Raising a lower bound with cutting planes, one fixed square at a time: the π and unpaired electrons of the triplet [CH]=N[NH] with its N3–H5 bond stretched to 1.15 Å

The triplet CH₂N₂ (SMILES [CH]=N[NH], with its heavy atoms numbered from the left), with its N3–H5 bond stretched from 1.02 to 1.15 Å. Bond lengths in Å: C–N2 1.28; N2–N3 1.26. We keep 4 electrons in 4 localized ROHF/6-31G* orbitals of the triplet, and freeze the other 18. Filled in the mean field: 1 = π(C–N2–N3). Half filled: 2 = sp(C) + sp(N2), 3 = p(C) − p(N3). Empty: 4 = π*(C–N2–N3).

Let a_p and b_p remove an up and a down electron from orbital p, and E_pq = a_p†a_q + b_p†b_q. Then H = Σ h_pq E_pq + ½ Σ (pq|rs) (E_pq E_rs − δ_qr E_ps) is defined by these rounded integrals, with h_pq = h_qp and (pq|rs) = (qp|rs) = (rs|pq). Any others are set to zero. That can drop small repulsion integrals, apart from their mean field, which we add to h. With that and the rounding, this H is only a model of the active space. Energies are in millihartree.
h11 = −1726, h22 = −1430, h33 = −1382, h44 = −1293, h13 = −19, h14 = 99, h34 = −29
(11|11) = 485, (11|22) = 358, (11|33) = 391, (11|44) = 466, (22|22) = 521, (22|33) = 320, (22|44) = 417, (33|33) = 458, (33|44) = 388, (44|44) = 494
(12|12) = 9, (13|13) = 98, (14|14) = 113, (23|23) = 11, (24|24) = 23, (34|34) = 106
(11|13) = 9, (11|14) = −88, (11|34) = −24, (22|13) = 74, (22|14) = 15, (22|34) = 83, (33|13) = −64, (33|14) = 22, (33|34) = −61, (44|13) = 42, (44|14) = −56, (44|34) = 21
(12|23) = 8, (12|24) = 7, (13|14) = −7, (13|34) = 89, (14|34) = 32, (23|24) = 13

E₀ is the lowest energy of this finite-basis H for 4 electrons with total spin 1. ⟨H⟩ is linear in the moments γ_pq = ⟨E_pq⟩ and Γ(pq|rs) = ⟨E_pq E_rs⟩ − δ_qr γ_ps, the spin-free one- and two-electron reduced density matrices (RDMs). As H is real, we can take the state to be real, with γ_pq = γ_qp and Γ(pq|rs) = Γ(rs|pq) = Γ(qp|sr). Minimizing ⟨H⟩ over all values of the moments that meet a chosen set of necessary conditions is a semidefinite program, and gives a lower bound (the variational 2-RDM method, or bootstrap).

Our operators are the excitations E_pq, the triplet excitations M_pq = √6 b_p†a_q, the singlet pairs S_pq = b_q a_p + b_p a_q, the triplet pairs T_pq = √6 a_q a_p, the hole pairs S† and T†, and c_p = √2 a_p and c†. The square roots only clear fractions. Averaging a state over all directions of its spin leaves γ and Γ unchanged, so we always do so, for trial states too. Then γ and Γ determine the averages of our operators' products. Normal ordering gives
⟨M_pq†M_rs⟩ = 3δ_pr γ_qs − Γ(qp|rs) − 2Γ(qs|rp)
⟨S_pq†S_rs⟩ = Γ(pr|qs) + Γ(ps|qr)
For holes, add 2δ_pq w_rs + 2δ_rs w_pq − δ_ps w_rq − δ_rq w_ps to each Γ(pq|rs), where w = δ − γ.

The N-representability conditions that we impose are:
- Sum rules, two for the number of electrons and one for the total spin: Σ γ_pp = 4, Σ_r Γ(pq|rr) = 3γ_pq and Σ Γ(pq|qp) = −4.
- Box bounds: 0 ≤ γ_pp ≤ 2, 0 ≤ Γ(pp|qq) ≤ 4, and any other γ is within ±1 and Γ within ±2.
- ⟨A†A⟩ ≥ 0 for each single operator A above.
- The square O†O has ⟨O†O⟩ ≥ 0 for every real combination O of the operators in a chosen basis, so that their moment matrix ⟨A†B⟩ is positive semidefinite. It has a block for each type of operator, and the constant 1 counts as type E. Complete blocks give the P (S, T), Q (S†, T†) and G (E, M) conditions.

This H is small enough to diagonalize, so we do that first. To make a trial state, we take the main kets of the exact lowest state, and optimize and round their amplitudes. This trial state, which we don't normalize, gives an upper bound. In its kets, pq creates the singlet pair a_p†b_q† + a_q†b_p†, pp creates a_p†b_p†, and a lone p creates a_p†.
ψ = 50|11 2 3⟩ − 9|13 2 4⟩ − 7|44 2 3⟩ + 4|11 2 4⟩ − 4|14 2 3⟩ − 2|44 1 2⟩
Its energy is U ≈ −4122.133, and its correlation energy, counted from its first ket, is 43. The orbitals hold 1.92, 1.00, 0.99 and 0.09 electrons. By the gap we mean U minus the lower bound, and by a gain or loss a rise or fall of the lower bound. We also solve with complete blocks beforehand, and use that bound and E₀ to judge our progress and decide when to stop.

We start with these operators in the basis:
Complete blocks: E
The bound is then −4164.5.

Instead of enlarging the basis, we now add cutting planes: single conditions ⟨O†O⟩ ≥ 0, in which O has up to 4 terms with fixed coefficients. The most violated cut on a few operators is the lowest eigenvector of their moment matrix at the minimizer. We also try 1 − θ times that matrix plus θ times the trial state's, which favours an O that nearly annihilates ψ. The eigenvectors are scaled and rounded to integers.

If the square averages to −v at the minimizer and to s in ψ, then moving the minimizer a fraction v/(v + s) of the way to ψ satisfies the cut. So its gain has the ceiling gap × v/(v + s). At each step we search all the operators, in the basis or not, for small sets that give a violated cut, and shortlist up to ten by cheap estimates that use ψ. We make their cuts for θ = 0, 0.5, 0.8 and 0.95, and discard any that the minimizer satisfies. We try the rest by solving again, and keep the best. Those that we show or work through are picked afterwards: the winner, and a random sample that favours cuts from the same set. Choices are made before rounding, and ties or very near ties are broken arbitrarily. Gains, losses and computed bounds follow from the rounded gaps, so a very small gain or loss shows as zero. Moments, matrix entries, weights and other diagnostics are each rounded from unrounded values, so they can disagree in the last digits, or show as zero when small. Numbers are computed in floating point unless they are called proved. Proved bounds are rounded outwards, and the windows between them come from the printed numbers, as do percentages. By the minimizer we mean the optimal moments, taken near their analytic centre if they aren't unique.

The dual solution is a certificate: it writes ⟨H⟩ as the bound plus nonnegative terms, such as weighted squares. A term's slack is its value in ψ, so the slacks add up to the gap and show where the bound, or ψ, falls short. In a tight certificate, an operator's square can therefore have a large weight only if the operator nearly annihilates ψ. A certificate's split into squares isn't unique, so squares that we quote in different places can come from different splits.

Step 1. The gap is 42.4. We try 18 cuts, and show 7.
The minimizer has Γ(34|34) = −0.27 (0.00 in ψ; coefficient 106 in ⟨H⟩, counting every term with this moment) and Γ(14|14) = −0.63 (−0.26 in ψ; coefficient 113 in ⟨H⟩). For A = S33, B = S44 and C = S11,
⟨A†A⟩ = 2Γ(33|33) = 0.02
⟨A†B⟩ = 2Γ(34|34) = −0.543, ⟨B†B⟩ = 2Γ(44|44) = 0
⟨A†C⟩ = 2Γ(13|13) = −0.51, ⟨B†C⟩ = 2Γ(14|14) = −1.27, ⟨C†C⟩ = 2Γ(11|11) = 3.51
In ψ, these entries are 0; 0, 0.079; 0, −0.52, 3.74.
θ | O | ⟨O†O⟩ | in ψ | ceiling | gain
0 | 2A + 2B + C | −7.9 | 2.0 | 34 | 16.2
0.5 | 3B + 2A + C | −13 | 1.3 | 39 | 19.8
0.8 | 4B + 3A + C | −23 | 0.8 | 41 | 19.6
0.95 | 6B + 5A + C | −49 | 0.3 | 42 | 17.5
0.8 | S33 + S44 | −1.1 | 0.08 | 40 | 8.8
0.95 | 6 S11† + 3 S33† + S44† | −33 | 0.4 | 42 | 17.3
0.8 | 5 S11† + S44† | −9.2 | 0.33 | 41 | 8.0
We keep the square of 3 S44 + 2 S33 + S11. To see why S44 and S11 go together, note that S44|44 2 3⟩ = S11|11 2 3⟩. These kets have amplitudes −7 and 50 in ψ, so they cancel in S44 + 0.14 S11. Its square averages to 0.0064 in ψ, against 0.079 for S44 alone.

Step 2. The gap is 22.62. We try 18 cuts, and show 7.
The minimizer has Γ(13|13) = −0.12 (0.00 in ψ; coefficient 98 in ⟨H⟩) and Γ(11|11) = 1.79 (1.87 in ψ). For A = S11†, B = S33† and C = S44†,
⟨A†A⟩ = 4 − 4γ11 + 2Γ(11|11) = 0
⟨A†B⟩ = 2Γ(13|13) = −0.245, ⟨B†B⟩ = 4 − 4γ33 + 2Γ(33|33) = 0.04
⟨A†C⟩ = 2Γ(14|14) = −0.82, ⟨B†C⟩ = 2Γ(34|34) = 0.02, ⟨C†C⟩ = 4 − 4γ44 + 2Γ(44|44) = 3.79
In ψ, these entries are 0.073; 0, 0.03; −0.52, 0, 3.72.
θ | O | ⟨O†O⟩ | in ψ | ceiling | gain
0 | 4A + 3B + C | −8.2 | 1.0 | 20.2 | 3.38
0.5 | 5A + 3B + C | −11 | 0.6 | 21.5 | 4.10
0.8 | 6A + 3B + C | −14 | 0.4 | 22.0 | 4.44
0.95 | 7A + 2B + C | −14 | 0.1 | 22.5 | 4.28
0.95 | 8 M13 − 5 M14 + M41 | −8.7 | 6.4 | 13.0 | 0.64
0.5 | 5 S22 + 5 S44 + S11 | −11 | 0.5 | 21.6 | 1.17
0.5 | S11† + S33† | −0.45 | 0.10 | 18.5 | 1.59
We keep the square of 6 S11† + 3 S33† + S44†. Note that S11†|44 2 3⟩ = S44†|11 2 3⟩. These kets have amplitudes −7 and 50 in ψ, so they cancel in S11† + 0.14 S44†. Its square averages to 0 in ψ, against 0.073 for S11† alone.

Step 3. The gap is 18.18. We try 20 cuts, and show 8.
Slack in each block or other part of the certificate, leaving out any that rounds to zero: E 15.3, cuts 2.9.
The minimizer has Γ(24|24) = −0.10 (0.00 in ψ; coefficient 23 in ⟨H⟩) and Γ(14|14) = −0.36 (−0.26 in ψ; coefficient 113 in ⟨H⟩). For A = S44, B = S22 and C = S11,
⟨A†A⟩ = 2Γ(44|44) = 0
⟨A†B⟩ = 2Γ(24|24) = −0.203, ⟨B†B⟩ = 2Γ(22|22) = 0
⟨A†C⟩ = 2Γ(14|14) = −0.73, ⟨B†C⟩ = 2Γ(12|12) = −0.078, ⟨C†C⟩ = 2Γ(11|11) = 3.64
In ψ, these entries are 0.079; 0, 0; −0.52, 0, 3.74.
θ | O | ⟨O†O⟩ | in ψ | ceiling | gain
0 | 4A + 3B + C | −7.5 | 0.84 | 16.3 | 1.40
0.5 | 5A + 4B + C | −12 | 0.5 | 17.5 | 1.46
0.8 | 6A + 5B + C | −18 | 0.3 | 17.9 | 1.44
0.95 | 7B + 7A + C | −28 | 0.3 | 18.0 | 1.41
0 | 5 M14 − M33 − M41 | −5.1 | 1.4 | 14.3 | 0.57
0.8 | 6 S44 + S11 | −5.1 | 0.33 | 17.1 | 0.35
0 | S22 + S44 | −0.41 | 0.079 | 15.2 | 0.74
0 | 4 S11† + 2 S22† − S34† + S44† | −4.4 | 1.8 | 12.9 | 0.72
We keep the square of 5 S44 + 4 S22 + S11. Since S44 takes an electron from the nearly empty π*(C–N2–N3), it nearly annihilates ψ, and its square averages to only 0.079 there.

Step 4. The gap is 16.72. We try 19 cuts, and show 8.
The minimizer has Γ(34|34) = −0.04 (0.00 in ψ; coefficient 106 in ⟨H⟩) and Γ(13|33) = −0.10 (0.00 in ψ; coefficient −128 in ⟨H⟩). For A = S33, B = S44, C = S13 and D = S11,
⟨A†A⟩ = 2Γ(33|33) = 0.04
⟨A†B⟩ = 2Γ(34|34) = −0.086, ⟨B†B⟩ = 2Γ(44|44) = 0.185
⟨A†C⟩ = 2Γ(13|33) = −0.204, ⟨B†C⟩ = 2Γ(14|34) = −0.14, ⟨C†C⟩ = Γ(11|33) + Γ(13|31) = 0.99
⟨A†D⟩ = 2Γ(13|13) = −0.02, ⟨B†D⟩ = 2Γ(14|14) = −0.74, ⟨C†D⟩ = 2Γ(11|13) = −0.17, ⟨D†D⟩ = 2Γ(11|11) = 3.71
In ψ, these entries are 0; 0, 0.0788; 0, −0.0743, 1.00; 0, −0.52, −0.042, 3.74.
θ | O | ⟨O†O⟩ | in ψ | ceiling | gain
0 | 5A + 5B + 2C + D | −6.2 | 2.9 | 11.4 | 1.76
0.5 | 5A + 5B + D + C | −5.4 | 0.68 | 14.9 | 2.02
0.8 | 6A + 6B + D + C | −7.0 | 0.36 | 15.9 | 1.73
0.95 | 20B + 19A + 3D + 2C | −59 | 0.3 | 16.6 | 1.29
0.5 | 6 S33 + 6 S44 + S11 | −3.5 | 0.33 | 15.3 | 0.57
0.8 | 12 S33 + 3 S44 + S13 | −3.5 | 1.3 | 12.2 | 0.13
0.5 | 3 S13† − 2 S11† + S34† | −1.3 | 0.17 | 14.8 | 0.50
0.8 | 8 S11† − 8 S13† − 3 S34† + S44† | −17 | 0.7 | 16.1 | 0.54
We keep the square of 5 S33 + 5 S44 + S11 + S13.

Step 5. The gap is 14.70. We try 19 cuts, and show 6.
The minimizer has Γ(14|14) = −0.43 (−0.26 in ψ; coefficient 113 in ⟨H⟩). For A = M14, B = M33 and C = M41,
⟨A†A⟩ = 3γ44 − 2Γ(11|44) − Γ(14|41) = 0.269
⟨A†B⟩ = −2Γ(13|34) − Γ(14|33) = 0.66, ⟨B†B⟩ = 3γ33 − 3Γ(33|33) = 2.96
⟨A†C⟩ = −3Γ(14|14) = 1.284, ⟨B†C⟩ = −2Γ(13|34) − Γ(14|33) = 0.66, ⟨C†C⟩ = 3γ11 − 2Γ(11|44) − Γ(14|41) = 5.57
In ψ, these entries are 0.204; 0.572, 2.98; 0.78, 0.57, 5.68.
θ | O | ⟨O†O⟩ | in ψ | ceiling | gain
0 | 5A − B − C | −2.9 | 1.4 | 9.9 | 0.25
0.5 | 6A − B − C | −3.8 | 0.92 | 11.8 | 0.24
0.8 | 16A − 3B − 2C | −20 | 3.8 | 12.4 | 0.11
0.95 | 7 S13† − 2 S11† + 2 S34† | −3.1 | 0.21 | 13.8 | 0.59
0.5 | 6 S11† − 5 S13† − 2 S34† + S44† | −10 | 0.8 | 13.6 | 0.55
0.5 | 10 S11† + 2 S44† − S34† | −7.6 | 2.5 | 11.1 | 0.14
We keep the square of 7 S13† − 2 S11† + 2 S34†. Note that S13†|13 2 4⟩ = 2 S34†|11 2 3⟩ and S13†|14 2 3⟩ = −S34†|11 2 3⟩. In ψ, |13 2 4⟩, |14 2 3⟩ and |11 2 3⟩ have amplitudes −9, −4 and 50, so they cancel in S13† + 0.28 S34†. Its square averages to 0.0078 in ψ, against 0.093 for S13† alone.

Step 6. The gap is 14.11. We try 18 cuts, and show 6.
The minimizer has Γ(34|44) = −0.04 (0.01 in ψ; coefficient 42 in ⟨H⟩) and Γ(14|14) = −0.44 (−0.26 in ψ; coefficient 113 in ⟨H⟩). For A = S34, B = S44, C = S13 and D = S11,
⟨A†A⟩ = Γ(33|44) + Γ(34|43) = 0.11
⟨A†B⟩ = 2Γ(34|44) = −0.081, ⟨B†B⟩ = 2Γ(44|44) = 0.235
⟨A†C⟩ = Γ(13|34) + Γ(14|33) = −0.31, ⟨B†C⟩ = 2Γ(14|34) = −0.12, ⟨C†C⟩ = Γ(11|33) + Γ(13|31) = 0.99
⟨A†D⟩ = 2Γ(13|14) = 0.20, ⟨B†D⟩ = 2Γ(14|14) = −0.88, ⟨C†D⟩ = 2Γ(11|13) = −0.17, ⟨D†D⟩ = 2Γ(11|11) = 3.74
In ψ, these entries are 0.081; 0.0193, 0.0788; −0.278, −0.0743, 1.002; 0.021, −0.52, −0.042, 3.74.
θ | O | ⟨O†O⟩ | in ψ | ceiling | gain
0 | 5A + 5B + 2C + D | −3.8 | 0.50 | 12.5 | 0.59
0.8 | 13A + 12B + 5C + 2D | −23 | 1.3 | 13.4 | 0.60
0.95 | 14B + 11A + 4C + 2D | −19 | 0.5 | 13.7 | 0.38
0.5 | 3 S34 + S13 + S44 | −0.40 | 0.11 | 11.1 | 0.55
0 | 4 S11† + 4 S22† + S44† | −1.4 | 0.72 | 9.3 | 0.04
0 | 7 T14† − 3 T13† − T34† | −1.6 | 6.6 | 2.75 | 0.10
We keep the square of 13 S34 + 12 S44 + 5 S13 + 2 S11. Note that S34|13 2 4⟩ = S13|11 2 3⟩ and S34|14 2 3⟩ = S13|11 2 3⟩. In ψ, |13 2 4⟩, |14 2 3⟩ and |11 2 3⟩ have amplitudes −9, −4 and 50, so they cancel in S34 + 0.26 S13. Its square averages to 0.0042 in ψ, against 0.081 for S34 alone.

Step 7. The gap is 13.51. We try 24 cuts, and show 8.
Slack by part: single operators 0.6, E 12.1, cuts 0.8.
The minimizer has Γ(11|44) = 0.02 (0.06 in ψ) and Γ(14|44) = −0.024 (−0.006 in ψ; coefficient −112 in ⟨H⟩). For A = S14, B = S34 and C = S44,
⟨A†A⟩ = Γ(11|44) + Γ(14|41) = 0.0056
⟨A†B⟩ = Γ(13|44) + Γ(14|43) = −0.0435, ⟨B†B⟩ = Γ(33|44) + Γ(34|43) = 0.099
⟨A†C⟩ = 2Γ(14|44) = −0.0484, ⟨B†C⟩ = 2Γ(34|44) = −0.033, ⟨C†C⟩ = 2Γ(44|44) = 0.25
In ψ, these entries are 0.007804; −0.02453, 0.081; −0.01115, 0.01932, 0.0788.
θ | O | ⟨O†O⟩ | in ψ | ceiling | gain
0 | 4A + 2B + C | −0.48 | 0.12 | 10.8 | 0.33
0.5 | 5A + 2B + C | −0.70 | 0.073 | 12.2 | 0.31
0.8 | 6A + 2B + C | −0.91 | 0.039 | 13.0 | 0.26
0.95 | 10A + 3B + C | −2.1 | 0.01 | 13.4 | 0.22
0 | 5 M14 − 4 M44 − M33 − M41 | −3.6 | 3.0 | 7.4 | 0.86
0.95 | 40 S22 + 6 S44 + S11 | −12 | 0.3 | 13.2 | 0.18
0.5 | 6 S14 + 5 S34 + 2 S44 + S13 | −2.0 | 0.21 | 12.2 | 0.63
0.5 | 10 S14† − 6 S11† − S44† | −3.0 | 0.25 | 12.5 | 0.29
We keep the square of 5 M14 − 4 M44 − M33 − M41. Note that M14|44 2 3⟩ = −M41|11 2 3⟩. These kets have amplitudes −7 and 50 in ψ, so they cancel in M14 − 0.14 M41. Its square averages to 0.10 in ψ, against 0.20 for M14 alone.

Step 8. The gap is 12.65. We try 20 cuts, and show 7.
The minimizer has Γ(14|43) = −0.015 (0.007 in ψ; coefficient 64 in ⟨H⟩) and Γ(11|44) = 0.034 (0.060 in ψ). For A = S14, B = S34 and C = S11,
⟨A†A⟩ = Γ(11|44) + Γ(14|41) = 0.004
⟨A†B⟩ = Γ(13|44) + Γ(14|43) = −0.0593, ⟨B†B⟩ = Γ(33|44) + Γ(34|43) = 0.086
⟨A†C⟩ = 2Γ(11|14) = 0.06, ⟨B†C⟩ = 2Γ(13|14) = 0.22, ⟨C†C⟩ = 2Γ(11|11) = 3.73
In ψ, these entries are 0.0078; −0.0245, 0.081; 0.031, 0.02, 3.74.
θ | O | ⟨O†O⟩ | in ψ | ceiling | gain
0 | 13A + 8B − C | −7.5 | 4.0 | 8.3 | 0.41
0.5 | 23A + 11B − C | −21 | 3.4 | 10.9 | 0.58
0.8 | 39A + 14B − C | −49 | 1.7 | 12.2 | 0.52
0.95 | 40A + 13B | −41 | 0.7 | 12.4 | 0.36
0.5 | 7 M13 − 6 M44 − 4 M14 + M41 | −3.7 | 9.5 | 3.5 | 0.04
0.8 | 3 S14 − S33 + S34 | −0.30 | 0.004 | 12.5 | 0.30
0.5 | 6 S22† + 5 S11† + 3 S33† + S44† | −3.9 | 0.60 | 11.0 | 0.09
We keep the square of 23 S14 + 11 S34 − S11. Since S14 takes an electron from the nearly empty π*(C–N2–N3), it nearly annihilates ψ, and its square averages to only 0.0078 there.

Step 9. The gap is 12.07. We try 17 cuts, and show 6.
Terms with most slack, taking at most one from each block: the square of E14 − 0.71 E13 + 0.61 E33 − 0.46 E34 + … with weight 94 has 2.8; the square of M14 − 0.8 M44 − 0.2 M33 − 0.2 M41 with weight 12 has 1.4; the square of S24 with weight 33 has 0.8.
The minimizer has Γ(11|33) = 1.84 (1.90 in ψ) and Γ(13|34) = −0.35 (−0.29 in ψ; coefficient 178 in ⟨H⟩). For A = S13† and B = S34†,
⟨A†A⟩ = 2 − γ11 − γ33 + Γ(11|33) + Γ(13|31) = 0.1102
⟨A†B⟩ = −γ14 + Γ(13|34) + Γ(14|33) = −0.3507, ⟨B†B⟩ = 2 − γ33 − γ44 + Γ(33|44) + Γ(34|43) = 1.01
In ψ, these entries are 0.0925; −0.291, 0.998.
θ | O | ⟨O†O⟩ | in ψ | ceiling | gain
0 | 3A + B | −0.10 | 0.085 | 6.5 | 0.05
0.8 | 7A + 2B | −0.38 | 0.38 | 6.0 | 0.03
0.5 | 19 M14 − 3 M33 − 3 M41 + M31 | −21 | 11 | 7.9 | 0.75
0.5 | 6 S44 − 5 S22 + S11 | −1.7 | 0.33 | 10.1 | 0.08
0 | 4 S33† − 3 S13† + S11† | −0.45 | 0.070 | 10.4 | 0.07
0 | 5 T13† − 5 T14† + T34† | −1.5 | 4.9 | 2.83 | 0.15
We keep the square of 19 M14 − 3 M33 − 3 M41 + M31.

Step 10. The gap is 11.32. We try 21 cuts, and show 7.
The minimizer has Γ(13|13) = −0.06 (0.00 in ψ; coefficient 98 in ⟨H⟩). For A = S33†, B = S11† and C = S44†,
⟨A†A⟩ = 4 − 4γ33 + 2Γ(33|33) = 0.068
⟨A†B⟩ = 2Γ(13|13) = −0.118, ⟨B†B⟩ = 4 − 4γ11 + 2Γ(11|11) = 0.224
⟨A†C⟩ = 2Γ(34|34) = 0.018, ⟨B†C⟩ = 2Γ(14|14) = −0.68, ⟨C†C⟩ = 4 − 4γ44 + 2Γ(44|44) = 3.66
In ψ, these entries are 0.0297; 0, 0.0728; 0, −0.5203, 3.716.
θ | O | ⟨O†O⟩ | in ψ | ceiling | gain
0 | 6A + 5B + C | −2.0 | 1.4 | 6.7 | 0.36
0.5 | 6B + 6A + C | −2.3 | 1.2 | 7.4 | 0.40
0.8 | 7B + 5A + C | −1.3 | 0.74 | 7.2 | 0.24
0.5 | 9 M11 − 3 M13 − M31 | −6.3 | 15 | 3.3 | 0.29
0.95 | 9 S14† − S11† | −0.82 | 0.009 | 11.2 | 0.22
0 | 5 S11† − 5 S14† + 5 S33† + S44† | −4.1 | 1.2 | 8.8 | 0.82
0.5 | 3 S13† + S34† | −0.22 | 0.085 | 8.2 | 0.32
We keep the square of 5 S11† − 5 S14† + 5 S33† + S44†.

Step 11. The gap is 10.50. We try 19 cuts, and show 7.
The minimizer has Γ(24|24) = −0.014 (0.000 in ψ; coefficient 23 in ⟨H⟩) and Γ(14|14) = −0.35 (−0.26 in ψ; coefficient 113 in ⟨H⟩). For A = S22, B = S44, C = S11 and D = S13,
⟨A†A⟩ = 2Γ(22|22) = 0.004
⟨A†B⟩ = 2Γ(24|24) = −0.029, ⟨B†B⟩ = 2Γ(44|44) = 0.194
⟨A†C⟩ = 2Γ(12|12) = −0.050, ⟨B†C⟩ = 2Γ(14|14) = −0.706, ⟨C†C⟩ = 2Γ(11|11) = 3.72
⟨A†D⟩ = 2Γ(12|32) = 0.005, ⟨B†D⟩ = 2Γ(14|34) = −0.117, ⟨C†D⟩ = 2Γ(11|13) = −0.22, ⟨D†D⟩ = Γ(11|33) + Γ(13|31) = 0.98
In ψ, these entries are 0; 0, 0.0788; 0, −0.52, 3.74; 0, −0.0743, −0.042, 1.00.
θ | O | ⟨O†O⟩ | in ψ | ceiling | gain
0 | 7A + 5B + C + D | −1.6 | 0.68 | 7.4 | 0.12
0.5 | 16A + 10B + 2C + D | −7.5 | 1.4 | 8.8 | 0.14
0.8 | 21A + 12B + 2C + D | −11 | 0.4 | 10.1 | 0.11
0.95 | 26A + 14B + 2C + D | −13 | <0.1 | 10.5 | 0.08
0.5 | 28 M14 − 5 M33 − 4 M41 − 2 M43 | −2.3 | 12 | 1.69 | 0.00
0.5 | 11 S22 + 5 S44 + S11 | −2.3 | 0.51 | 8.6 | 0.10
0.5 | 9 S24 + S12 | −0.53 | 1.4 | 2.88 | 0.04
We keep the square of 16 S22 + 10 S44 + 2 S11 + S13.

Steps 12 to 14, showing only what we keep:
step | gap | θ | O | ⟨O†O⟩ | in ψ | ceiling | gain
12 | 10.36 | 0 | 4 S33† − 3 S13† | −0.52 | 0.060 | 9.3 | 0.17
13 | 10.19 | 0.5 | 24 S14† − S34† | −2.0 | 1.1 | 6.6 | 0.12
14 | 10.07 | 0 | 9 S24 + S12 | −0.67 | 1.4 | 3.3 | 0.07

With 14 cuts, the bound is −4132.13 and the gap is 10.00. We stop here to keep the program small. These are the cuts' weights in the final certificate, and what each is now worth:
step | gain when added | weight now | loss if removed now
1 | 19.8 | 0 | 0.00
2 | 4.44 | 0.019 | 0.01
3 | 1.46 | 0 | 0.00
4 | 2.02 | 0.42 | 2.19
5 | 0.59 | 0.068 | 0.03
6 | 0.60 | 0.11 | 2.51
7 | 0.86 | 0.20 | 0.31
8 | 0.58 | 0.11 | 2.06
9 | 0.75 | 0.13 | 2.03
10 | 0.82 | 0.28 | 0.90
11 | 0.14 | 0.030 | 0.32
12 | 0.17 | 0.54 | 0.16
13 | 0.12 | 0.073 | 0.14
14 | 0.07 | 0.20 | 0.07
Putting the cuts' terms into the basis instead (20 more operators), so that the solver can choose the coefficients, leaves a gap of 6.82.

For comparison, we can always take the most violated cut that we find, with θ = 0. To offset the factors √6, we divide the violations in blocks M, T and T† by 3 before comparing them. That gives these cuts and gaps: 2 S33 + 2 S44 + S11 → 26.22; 4 S44 + 3 S22 + S11 → 23.84; 4 S11† + 3 S33† + S44† → 19.81; 4 S44 + 3 S33 + S11 + S13 → 15.43; 5 S11† − 2 S13† − 2 S34† + S44† → 14.06; 5 S11† + 5 S22† − 3 S14† + S44† → 14.01; 7 S34 + 6 S44 + 3 S13 + S11 → 13.88; 5 S13† − 3 S11† + 3 S14† + 2 S34† → 13.22; 6 S11† − 4 S13† − 2 S34† + S44† → 13.12; 6 S14† − 5 S11† − 3 S33† − S44† → 12.61. After as many cuts, the search above had 10.50.

Completing every block, which gives all of P, Q and G, would leave a gap of 5.80. Adding the T1 and T2 conditions as well, ⟨O†O + OO†⟩ ≥ 0 for every cubic O, would leave 0.831.

The sum-of-squares certificate for the conditions that we chose, rounded to rational numbers and verified in exact arithmetic, proves E₀ ≥ −4132.14.

With the trial state, we have proved −4132.14 ≤ E₀ ≤ −4122.13, a window of 10.01, or 23% of ψ's correlation energy. Our earlier diagonalization gave E₀ ≈ −4122.96, so the lower bound is off by 9.18 and the upper by 0.83.